Choosing operators to bound an observable: 7 electrons in 5 orbitals of SiF at 3.55 Å

SiF, with its nuclei 3.55 Å apart along z. We keep 7 electrons in 5 localized ROHF/cc-pVDZ orbitals of the doublet, and freeze the other 16. Filled in the mean field: 1 = s(Si), 2 = px(F), 3 = pz(F). Half filled: 4 = px(Si). Empty: 5 = pz(Si).

Let a_p and b_p remove an up and a down electron from orbital p, and E_pq = a_p†a_q + b_p†b_q. Then H = Σ h_pq E_pq + ½ Σ (pq|rs) (E_pq E_rs − δ_qr E_ps) is defined by these rounded integrals, with h_pq = h_qp and (pq|rs) = (qp|rs) = (rs|pq). Any others are set to zero. That can drop small repulsion integrals. With that and the rounding, this H is only a model of the active space. Energies are in millihartree.
h11 = −2053, h22 = −3027, h33 = −2854, h44 = −1706, h55 = −1913, h13 = 30, h15 = −103, h24 = 32, h35 = −416
(11|11) = 428, (11|22) = 144, (11|33) = 170, (11|44) = 386, (11|55) = 354, (22|22) = 873, (22|33) = 698, (22|44) = 143, (22|55) = 240, (33|33) = 690, (33|44) = 165, (33|55) = 262, (44|44) = 384, (44|55) = 316, (55|55) = 344
(13|13) = 7, (14|14) = 85, (15|15) = 71, (23|23) = 37, (25|25) = 6, (34|34) = 2, (35|35) = 93, (45|45) = 19
(11|13) = 4, (11|15) = −6, (11|24) = 4, (11|35) = −66, (22|13) = −6, (22|15) = 27, (22|24) = −18, (22|35) = 202, (33|13) = −7, (33|15) = 28, (33|24) = −13, (33|35) = 189, (44|24) = 4, (44|35) = −55, (55|13) = −3, (55|15) = 12, (55|35) = −26
(13|15) = −22, (14|45) = 2, (15|35) = 3, (23|25) = 14, (24|35) = −6, (34|45) = −6

E₀ is the lowest energy of this finite-basis H for 7 electrons with total spin 1/2. ⟨H⟩ is linear in the moments γ_pq = ⟨E_pq⟩ and Γ(pq|rs) = ⟨E_pq E_rs⟩ − δ_qr γ_ps, the spin-free one- and two-electron reduced density matrices (RDMs). As H is real, we can take the state to be real, with γ_pq = γ_qp and Γ(pq|rs) = Γ(rs|pq) = Γ(qp|sr). Minimizing ⟨H⟩ over all values of the moments that meet a chosen set of necessary conditions is a semidefinite program, and gives a lower bound (the variational 2-RDM method, or bootstrap).

Our operators are the excitations E_pq, the triplet excitations M_pq = √6 b_p†a_q, the singlet pairs S_pq = b_q a_p + b_p a_q, the triplet pairs T_pq = √6 a_q a_p, the hole pairs S† and T†, and c_p = √2 a_p and c†. The square roots only clear fractions. Averaging a state over all directions of its spin leaves γ and Γ unchanged, so we always do so, for trial states too. Then γ and Γ determine the averages of our operators' products. Normal ordering gives
⟨E_pq†E_rs⟩ = δ_pr γ_qs + Γ(qp|rs)
⟨M_pq†M_rs⟩ = 3δ_pr γ_qs − Γ(qp|rs) − 2Γ(qs|rp)
⟨S_pq†S_rs⟩ = Γ(pr|qs) + Γ(ps|qr)

The N-representability conditions that we impose are:
- Sum rules, two for the number of electrons and one for the total spin: Σ γ_pp = 7, Σ_r Γ(pq|rr) = 6γ_pq and Σ Γ(pq|qp) = −12.
- Box bounds: 0 ≤ γ_pp ≤ 2, 0 ≤ Γ(pp|qq) ≤ 4, and any other γ is within ±1 and Γ within ±2.
- ⟨A†A⟩ ≥ 0 for each single operator A above.
- The square O†O has ⟨O†O⟩ ≥ 0 for every real combination O of the operators in a chosen basis, so that their moment matrix ⟨A†B⟩ is positive semidefinite. It has a block for each type of operator, and the constant 1 counts as type E. Complete blocks give the P (S, T), Q (S†, T†) and G (E, M) conditions.

This H is small enough to diagonalize, so we do that first. To make a trial state, we take the main kets of the exact lowest state, and optimize and round their amplitudes. This trial state, which we don't normalize, gives an upper bound. In its kets, pq creates the singlet pair a_p†b_q† + a_q†b_p†, pp creates a_p†b_p†, and a lone p creates a_p†.
ψ = 100|11 22 33 4⟩ − 57|11 22 35 4⟩ − 39|11 22 55 4⟩ − 32|11 22 45 3⟩ − 7|22 33 55 4⟩ + 4|13 22 55 4⟩ − |11 35 44 2⟩
Its energy is U ≈ −10366.838, and its correlation energy, counted from its first ket, is 45. The orbitals hold 1.99, 2.00, 1.52, 1.00 and 0.49 electrons. By the gap we mean U minus the lower bound, and by a gain or loss a rise or fall of the lower bound. We also solve with complete blocks beforehand, and use that bound and E₀ to judge our progress and decide when to stop.

We want to bound X = −0.25Γ(33|55) − 0.5Γ(35|53) in the lowest state with this number and spin. It is the correlation of the spins in orbitals 3 and 5, ⟨s_3·s_5⟩, and is −0.130 in ψ. That lowest state has ⟨H⟩ ≤ U, so we add that to the conditions, and find the least and the greatest X that they allow. We start from 60 operators, and drop 19 that add little to the energy's bound. That gives this basis:
Complete blocks: S†, T†
Block M: all but M12, M14, M32, M41, M43, M45, M51, M52 and M54

We first find the interval that complete blocks allow, so that we can stop if ours gets nearly as narrow. At each step we look for single operators or groups of up to three that would rule out the solution at either end, and shortlist them by cheap estimates that use ψ. We try each candidate by solving for both ends again, and keep the one that narrows the interval most per operator. Those that we show or work through are picked afterwards: the winner, the best for each end and for the energy, and a sample that favours the better ones. We give each with the lowest eigenvalue that its block would have at each end's solution, and with what it would gain for the energy's own lower bound. The ends are rounded outwards, and their rises and falls follow from the rounded ends. Choices are made before rounding, and ties or very near ties are broken arbitrarily. Gains, losses and computed bounds follow from the rounded gaps, so a very small gain or loss shows as zero. Moments, matrix entries, weights and other diagnostics are each rounded from unrounded values, so they can disagree in the last digits, or show as zero when small. Numbers are computed in floating point unless they are called proved. Proved bounds are also rounded outwards, and the proof rounds U up. By the minimizer we mean the optimal moments, taken near their analytic centre if they aren't unique.

Step 1. Now −0.308 ≤ X ≤ 0.212, and the gap is 10.66. We try 17 candidates, and show 9.
The solution with the greatest X has Γ(33|33) = 0.01 (1.22 in ψ) and Γ(35|53) = −0.85 (0.10 in ψ; coefficient 93 in ⟨H⟩, counting every term with this moment). For A = E35, B = E33 and C = E44,
⟨A†A⟩ = γ55 + Γ(35|53) = 0.15
⟨A†B⟩ = γ35 + Γ(33|35) = −1.01, ⟨B†B⟩ = γ33 + Γ(33|33) = 1.00
⟨A†C⟩ = Γ(35|44) = −0.04, ⟨B†C⟩ = Γ(33|44) = 1.14, ⟨C†C⟩ = γ44 + Γ(44|44) = 1.07
So O = A + 0.9B − 0.5C has ⟨O†O⟩ = −1.6, against 0.56 in ψ.
add | eigenvalue at the least X | at the greatest | rise of the least X | fall of the greatest | gain for the energy
E33, E35, E44 | 0.026 | −0.77 | 0.000 | 0.148 | 3.00
E43, E45 | −0.017 | 1.0 | 0.000 | 0.000 | 0.00
M12 | −0.000011 | −0.000001 | 0.000 | 0.000 | 0.00
M14 | −0.000009 | −0.000001 | 0.000 | 0.000 | 0.00
M43 | −0.000013 | −0.018 | 0.000 | 0.000 | 0.00
M43, M45 | −0.0011 | −1.7 | 0.000 | 0.056 | 0.04
M45 | −0.00056 | −0.0010 | 0.000 | 0.000 | 0.03
S33, S35, S55 | 0.011 | −1.3 | 0.000 | 0.095 | 0.70
S34, S45 | −0.024 | 0.51 | 0.000 | 0.000 | 0.00
We keep E33, E35 and E44.

Step 2. Now −0.308 ≤ X ≤ 0.064, and the gap is 7.66. We try 26 candidates, and show 9.
The solution with the least X has Γ(44|55) = 0.757 (0.49 in ψ), Γ(33|33) = 0.85 (1.22 in ψ), γ33 = 1.30, γ44 = 0.999, γ55 = 0.75, Γ(33|44) = 1.326, Γ(33|55) = 0.503, Γ(44|44) = 0 and Γ(55|55) = 0.26. For O = E44 − 0.5 E33 − 0.5 E55,
⟨O†O⟩ = [γ44 + Γ(44|44)] + 0.25[γ33 + Γ(33|33)] + 0.25[γ55 + Γ(55|55)] − Γ(33|44) − Γ(44|55) + 0.5Γ(33|55) = 0.999 + 0.538 + 0.253 − 1.326 − 0.757 + 0.252 = −0.041, against 0.0036 in ψ.
add | at the least | at the greatest | rise | fall | energy
1 | −0.011 | −0.0090 | 0.001 | 0.002 | 0.56
E11 | −0.010 | −0.0031 | 0.000 | 0.001 | 0.30
E15 | −0.0061 | −0.084 | 0.000 | 0.026 | 1.32
E15, E22, E53 | −0.070 | −0.16 | 0.008 | 0.058 | 2.87
E22, E53 | −0.062 | −0.11 | 0.003 | 0.028 | 1.71
E53 | −0.057 | −0.063 | 0.003 | 0.018 | 1.55
E55 | −0.037 | −0.000054 | 0.004 | 0.000 | 0.22
M14 | −0.000009 | −0.0085 | 0.000 | 0.000 | 0.01
M45 | −0.00056 | −0.0020 | 0.000 | 0.000 | 0.01
We keep E15, which moves an electron from pz(Si) to s(Si).

Step 3. Now −0.308 ≤ X ≤ 0.038, and the gap is 6.34. We try 23 candidates, and show 5.
The solution with the least X has Γ(45|54) = −0.736 (−0.39 in ψ; coefficient 19 in ⟨H⟩), γ33 = 1.30 (1.52 in ψ), γ35 = −0.27, γ55 = 0.736, Γ(23|32) = −1.28, Γ(23|34) = 0.02, Γ(23|54) = −0.062, Γ(34|43) = −0.21 and Γ(34|45) = 0.42. For O = E45 + 0.7 E23 − 0.1 E43,
⟨O†O⟩ = [γ55 + Γ(45|54)] + 0.49[γ33 + Γ(23|32)] + 0.01[γ33 + Γ(34|43)] + 1.4Γ(23|54) − 0.2[γ35 + Γ(34|45)] − 0.14Γ(23|34) = 0.000 + 0.010 + 0.011 − 0.087 − 0.030 − 0.003 = −0.099, against 0.063 in ψ.
add | at the least | at the greatest | rise | fall | energy
E23, E43, E45 | −0.065 | −0.032 | 0.001 | 0.000 | 0.05
E31 | −0.0014 | −0.000091 | 0.001 | 0.000 | 0.05
E42 | −0.00036 | −0.0033 | 0.000 | 0.001 | 0.02
E53 | −0.047 | −0.068 | 0.006 | 0.022 | 1.23
E55 | −0.036 | 0 | 0.008 | 0.000 | 0.29
We keep E53, which moves an electron from pz(F) to pz(Si).

Step 4. Now −0.302 ≤ X ≤ 0.016, and the gap is 5.11. We try 21 candidates, and show 9.
The solution with the greatest X has Γ(45|54) = −0.57 (−0.39 in ψ; coefficient 19 in ⟨H⟩), Γ(45|45) = −0.16 (0.00 in ψ; coefficient 19 in ⟨H⟩), γ33 = 1.57, γ35 = −0.18, γ44 = 0.98, γ55 = 0.58, Γ(34|43) = −0.13, Γ(34|45) = 0.57 and Γ(34|54) = −0.04. For O = E45 + 0.3 E54 − 0.2 E43,
⟨O†O⟩ = [γ55 + Γ(45|54)] + 0.09[γ44 + Γ(45|54)] + 0.04[γ33 + Γ(34|43)] + 0.6Γ(45|45) − 0.4[γ35 + Γ(34|45)] − 0.12Γ(34|54) = 0.010 + 0.037 + 0.058 − 0.096 − 0.156 + 0.005 = −0.142, against 0.10 in ψ.
add | at the least | at the greatest | rise | fall | energy
1 | −0.0042 | −0.011 | 0.002 | 0.004 | 0.25
E11 | −0.0034 | −0.0095 | 0.002 | 0.003 | 0.18
E13 | −0.0014 | −0.0015 | 0.001 | 0.000 | 0.13
E22 | −0.0045 | −0.032 | 0.002 | 0.010 | 0.32
E43, E45, E54 | −0.049 | −0.12 | 0.009 | 0.016 | 0.89
E51 | −0.0025 | −0.0055 | 0.002 | 0.003 | 0.28
M14 | −0.000066 | −0.0065 | 0.000 | 0.000 | 0.00
M43 | −0.00013 | −0.0087 | 0.000 | 0.000 | 0.00
S33, S44, S55 | −0.093 | −0.24 | 0.002 | 0.004 | 0.64
We keep E22, which counts the electrons in px(F).

Step 5. Now −0.300 ≤ X ≤ 0.006, and the gap is 4.79. We try 19 candidates, and show 9.
The solution with the greatest X has Γ(45|45) = −0.20 (0.00 in ψ; coefficient 19 in ⟨H⟩), Γ(45|54) = −0.49 (−0.39 in ψ; coefficient 19 in ⟨H⟩), γ35 = −0.21 (−0.30 in ψ; coefficient −832 in ⟨H⟩), γ33 = 1.56, γ44 = 0.99, γ55 = 0.51, Γ(34|43) = −0.14, Γ(34|45) = 0.63 and Γ(34|54) = −0.05. For O = E45 − 0.3 E43 + 0.3 E54,
⟨O†O⟩ = [γ55 + Γ(45|54)] + 0.09[γ33 + Γ(34|43)] + 0.09[γ44 + Γ(45|54)] − 0.6[γ35 + Γ(34|45)] + 0.6Γ(45|45) − 0.18Γ(34|54) = 0.020 + 0.128 + 0.045 − 0.252 − 0.120 + 0.009 = −0.170, against 0.10 in ψ.
add | at the least | at the greatest | rise | fall | energy
1 | −0.00039 | −0.0066 | 0.001 | 0.004 | 0.05
E13 | −0.00076 | −0.00015 | 0.001 | 0.000 | 0.03
E43, E45, E54 | −0.055 | −0.14 | 0.010 | 0.024 | 1.07
E51 | −0.0017 | −0.0062 | 0.002 | 0.004 | 0.24
E55 | −0.0027 | −0.011 | 0.001 | 0.003 | 0.01
M14 | −0.00020 | −0.000072 | 0.000 | 0.000 | 0.00
M45 | −0.00023 | −0.00018 | 0.000 | 0.000 | 0.00
M51 | −0.0013 | −0.014 | 0.001 | 0.006 | 0.05
S34, S45 | −0.036 | −0.13 | 0.007 | 0.018 | 0.52
We keep S34 and S45.

Step 6. Now −0.293 ≤ X ≤ −0.012, and the gap is 4.27. We try 23 candidates, and show 8.
The solution with the greatest X has Γ(34|45) = 0.70 (0.56 in ψ; coefficient −12 in ⟨H⟩) and Γ(35|44) = −0.21 (−0.30 in ψ; coefficient −110 in ⟨H⟩). For A = S45, B = S34 and C = S25,
⟨A†A⟩ = Γ(44|55) + Γ(45|54) = 0.18027
⟨A†B⟩ = Γ(34|45) + Γ(35|44) = 0.48691, ⟨B†B⟩ = Γ(33|44) + Γ(34|43) = 1.3151
⟨A†C⟩ = Γ(24|55) + Γ(25|54) = −0.0244, ⟨B†C⟩ = Γ(23|54) + Γ(24|53) = −0.043, ⟨C†C⟩ = Γ(22|55) + Γ(25|52) = 0.48
So O = A − 0.37B + 0.02C has ⟨O†O⟩ = −0.00015, against 0.062 in ψ.
add | at the least | at the greatest | rise | fall | energy
1 | −0.00066 | −0.0057 | 0.000 | 0.007 | 0.17
E11 | −0.00016 | −0.0064 | 0.000 | 0.004 | 0.04
E51 | −0.0019 | −0.0064 | 0.002 | 0.005 | 0.24
M45 | −0.000022 | −0.0015 | 0.000 | 0.001 | 0.00
M51 | −0.0020 | −0.012 | 0.000 | 0.005 | 0.04
S25 | −0.000006 | −0.00014 | 0.000 | 0.000 | 0.01
S33, S44, S55 | −0.13 | −0.38 | 0.004 | 0.016 | 0.73
S44, S55 | −0.074 | −0.32 | 0.002 | 0.006 | 0.39
We keep the constant.

Step 7. Now −0.293 ≤ X ≤ −0.019, and the gap is 4.10. We try 22 candidates, and show 5.
The solution with the greatest X has Γ(34|45) = 0.68 (0.56 in ψ; coefficient −12 in ⟨H⟩) and Γ(35|44) = −0.22 (−0.30 in ψ; coefficient −110 in ⟨H⟩). For A = S45, B = S34 and C = S14,
⟨A†A⟩ = Γ(44|55) + Γ(45|54) = 0.1557
⟨A†B⟩ = Γ(34|45) + Γ(35|44) = 0.4524, ⟨B†B⟩ = Γ(33|44) + Γ(34|43) = 1.315
⟨A†C⟩ = Γ(14|45) + Γ(15|44) = 0.070, ⟨B†C⟩ = Γ(13|44) + Γ(14|43) = 0.001, ⟨C†C⟩ = Γ(11|44) + Γ(14|41) = 0.97
So O = A − 0.34B − 0.1C has ⟨O†O⟩ = −0.0042, against 0.059 in ψ.
add | at the least | at the greatest | rise | fall | energy
E11 | −0.00027 | −0.0016 | 0.000 | 0.001 | 0.03
E24 | −0.012 | −0.036 | 0.001 | 0.004 | 0.21
E51 | −0.0020 | −0.0079 | 0.002 | 0.008 | 0.31
S14 | −0.0033 | −0.0044 | 0.001 | 0.001 | 0.03
S33, S44, S55 | −0.14 | −0.32 | 0.005 | 0.011 | 0.61
We keep E51, which moves an electron from s(Si) to pz(Si).

Step 8. Now −0.291 ≤ X ≤ −0.027, and the gap is 3.79. We try 20 candidates, and show 6.
The solution with the greatest X has Γ(45|45) = −0.17 (0.00 in ψ; coefficient 19 in ⟨H⟩), Γ(33|33) = 1.28, Γ(34|34) = 0.05, Γ(35|35) = −0.38, Γ(44|44) = 0 and Γ(55|55) = 0.11. For O = S44 + 0.9 S55 + 0.2 S33,
⟨O†O⟩ = 2Γ(44|44) + 1.62Γ(55|55) + 0.08Γ(33|33) + 3.6Γ(45|45) + 0.8Γ(34|34) + 0.72Γ(35|35) = 0.00 + 0.18 + 0.10 − 0.61 + 0.04 − 0.27 = −0.56, against 0.072 in ψ.
add | at the least | at the greatest | rise | fall | energy
E13 | −0.00020 | −0.00020 | 0.000 | 0.000 | 0.02
S44, S55 | −0.077 | −0.24 | 0.004 | 0.010 | 0.55
E24 | −0.011 | −0.050 | 0.001 | 0.006 | 0.21
S14 | −0.0033 | −0.0028 | 0.001 | 0.001 | 0.04
S33, S44, S55 | −0.14 | −0.30 | 0.005 | 0.012 | 0.64
S35, S44 | −0.025 | −0.035 | 0.003 | 0.005 | 0.32
We keep S44 and S55.

Step 9. Now −0.287 ≤ X ≤ −0.037, and the gap is 3.24. We try 20 candidates, and show 5.
The solution with the greatest X has γ15 = 0.050 (0.020 in ψ; coefficient −206 in ⟨H⟩) and γ55 = 0.458 (0.491 in ψ). For A = M11, B = M15 and C = M51,
⟨A†A⟩ = 3γ11 − 3Γ(11|11) = 0.004
⟨A†B⟩ = 3γ15 − 3Γ(11|15) = 0.002, ⟨B†B⟩ = 3γ55 − 2Γ(11|55) − Γ(15|51) = 0.046
⟨A†C⟩ = −3Γ(11|15) = −0.147, ⟨B†C⟩ = −3Γ(15|15) = 0.40, ⟨C†C⟩ = 3γ11 − 2Γ(11|55) − Γ(15|51) = 4.62
So O = A − 0.7B + 0.1C has ⟨O†O⟩ = −0.015, against 0.015 in ψ.
add | at the least | at the greatest | rise | fall | energy
E23, E43, E45 | −0.023 | −0.029 | 0.001 | 0.005 | 0.12
E42 | −0.00011 | −0.00067 | 0.001 | 0.001 | 0.03
M51 | −0.0059 | −0.025 | 0.003 | 0.011 | 0.21
S15 | −0.00017 | −0.00083 | 0.000 | 0.000 | 0.00
S33 | −0.023 | −0.032 | 0.001 | 0.002 | 0.09
We keep M51, which moves an electron from s(Si) to pz(Si) and flips its spin.

Step 10. Now −0.284 ≤ X ≤ −0.048, and the gap is 3.03. We try 22 candidates, and show 7.
The solution with the greatest X has Γ(45|45) = −0.0240 (0.000 in ψ; coefficient 19 in ⟨H⟩), Γ(55|55) = 0.138 (0.19 in ψ), Γ(35|53) = −0.07 (0.10 in ψ; coefficient 93 in ⟨H⟩), Γ(33|55) = 0.34, Γ(34|54) = −0.0088, Γ(35|55) = 0.120 and Γ(44|44) = 0.0042. For O = S44 + 0.4 S55 − 0.3 S35,
⟨O†O⟩ = 2Γ(44|44) + 0.32Γ(55|55) + 0.09[Γ(33|55) + Γ(35|53)] + 1.6Γ(45|45) − 1.2Γ(34|54) − 0.48Γ(35|55) = 0.0084 + 0.0442 + 0.0243 − 0.0384 + 0.0106 − 0.0576 = −0.0085, against 0.0070 in ψ.
add | at the least | at the greatest | rise | fall | energy
E11 | −0.000020 | −0.0013 | 0.000 | 0.002 | 0.03
E24 | −0.026 | −0.047 | 0.003 | 0.007 | 0.25
E31 | −0.00074 | −0.00075 | 0.001 | 0.001 | 0.04
E43, E45 | −0.0040 | −0.0078 | 0.000 | 0.001 | 0.05
E55 | −0.000050 | −0.0021 | 0.000 | 0.002 | 0.03
S11 | −0.000034 | −0.00050 | 0.000 | 0.000 | 0.00
S35 | −0.015 | −0.0073 | 0.001 | 0.001 | 0.05
We keep E24, which moves an electron from px(Si) to px(F).

We have added 14 operators. We stop here, because little is left to gain in this way. A greedy search for the energy's bound, in which we allow larger groups, would have added E15, E22, E23, E24, E33, E34, E35, E43, E44, E45, E51, E53, E54 and M51 instead.
basis | least X | greatest X | energy's gap
chosen for X | −0.281 | −0.055 | 2.784
chosen for the energy | −0.280 | −0.048 | 2.682
complete | −0.274 | −0.063 | 2.310

For a proof, we bound H + fX from below with our basis, where 1/|f| is about the multiplier of the energy condition at each end. The certificates, rounded to rational numbers and verified in exact arithmetic, prove that in every state with this number and spin:
⟨H⟩ + 47X ≥ −10380.04, so ⟨H⟩ ≤ −10366.83 gives X ≥ −0.282.
⟨H⟩ − 45X ≥ −10364.35, so ⟨H⟩ ≤ −10366.83 gives X ≤ −0.055.
So we have proved −0.282 ≤ X ≤ −0.055 in the lowest state of this H with this number and spin. The exact state from our earlier diagonalization has X ≈ −0.128.